Anticommutation bounds for the Ising–Dzyaloshinskii–Moriya model on a tetrahedron with a site inserted in each edge

With Pauli matrices X, Y, Z on 10 sites, H is the sum of
3ZᵢZⱼ + XᵢYⱼ − YᵢXⱼ on i–j = 1–5, 1–6, 1–7, 2–5, 2–8, 2–9, 3–6, 3–8, 3–10, 4–7, 4–9, 4–10
Bound its lowest eigenvalue E₀.

Bounds, including those on the stars' eigenvalues, are rounded outwards (lower ones down, upper ones up). Percentages come from the printed bounds.

The 36 terms alone give E₀ ≥ −12×3 − 24×1 = −60. If strings P anticommute in pairs, (Σ cP)² = Σ c². Split H into such groups, and add up their minima:
  3Z₁Z₅ − Y₁X₆ + X₁Y₇ ≥ −√11
  X₁Y₅ + 3Z₁Z₆ − Y₁X₇ ≥ −√11
  −Y₁X₅ + X₁Y₆ + 3Z₁Z₇ ≥ −√11
  3Z₂Z₅ + X₂Y₈ − Y₂X₉ ≥ −√11
  X₂Y₅ − Y₂X₈ + 3Z₂Z₉ ≥ −√11
  −Y₂X₅ + 3Z₂Z₈ + X₂Y₉ ≥ −√11
  3Z₃Z₆ − Y₃X₈ + X₃Y₁₀ ≥ −√11
  X₃Y₆ + 3Z₃Z₈ − Y₃X₁₀ ≥ −√11
  −Y₃X₆ + X₃Y₈ + 3Z₃Z₁₀ ≥ −√11
  3Z₄Z₇ − Y₄X₉ + X₄Y₁₀ ≥ −√11
  X₄Y₇ + 3Z₄Z₉ − Y₄X₁₀ ≥ −√11
  −Y₄X₇ + X₄Y₉ + 3Z₄Z₁₀ ≥ −√11
So E₀ ≥ −12×√11 ≥ −39.800.

Or split H into stars, each with half of each of one site's bonds. Their lowest eigenvalues are at least −4.965 for {1,2,3,4} and −3.562 for {5…10}, so E₀ ≥ −41.232.

From above, take a stabilizer state with Z₁Z₅ = Z₁Z₆ = Z₁Z₇ = Z₂Z₅ = Z₂Z₈ = Z₂Z₉ = Z₃Z₆ = Z₃Z₁₀ = Z₄Z₇ = −1. Then Z₃Z₈ = Z₁Z₅·Z₁Z₆·Z₂Z₅·Z₂Z₈·Z₃Z₆ = −1, Z₄Z₉ = Z₁Z₅·Z₁Z₇·Z₂Z₅·Z₂Z₉·Z₄Z₇ = −1 and Z₄Z₁₀ = Z₁Z₆·Z₁Z₇·Z₃Z₆·Z₃Z₁₀·Z₄Z₇ = −1. The other 24 terms average 0, as each anticommutes with one of these (X₁Y₅ with Z₁Z₆, Y₁X₅ with Z₁Z₆, X₁Y₆ with Z₁Z₅, Y₁X₆ with Z₁Z₅, X₁Y₇ with Z₁Z₅, Y₁X₇ with Z₁Z₅, X₂Y₅ with Z₁Z₅, Y₂X₅ with Z₁Z₅, …). So E₀ ≤ −12×3 = −36.

Diagonalization certifies −38.60874 ≤ E₀ ≤ −38.60873. Relative to that upper bound, the groups are 3.1% off, the stars 6.8% and the stabilizer state 6.8%. A moment bound minimizes ⟨H⟩ requiring only ⟨O†O⟩ ≥ 0, for O in the span of 1 and:
  the 30 single Paulis (15 moments after symmetry): no gain over −60
  the 36 terms, knowing only which anticommute (Lovász): E₀ ≥ −39.800, 3.1% off
  the terms, with their true products (30 moments): E₀ ≥ −39.800, 3.1% off
  + all strings on a site or bond (66 moments): E₀ ≥ −39.072, 1.2% off
  + products of touching terms (310 moments, 2 s): E₀ ≥ −38.642, 0.086% off
  + products of any two terms (964 moments, 110 s): E₀ ≥ −38.6088, <0.001% off

Uncertified means of each type of term:
term | Lovász | last relaxation | a ground state
ZZ | −0.905 | −0.930 | −0.930
XY | −0.302 | −0.213 | −0.211
YX | 0.302 | 0.213 | 0.215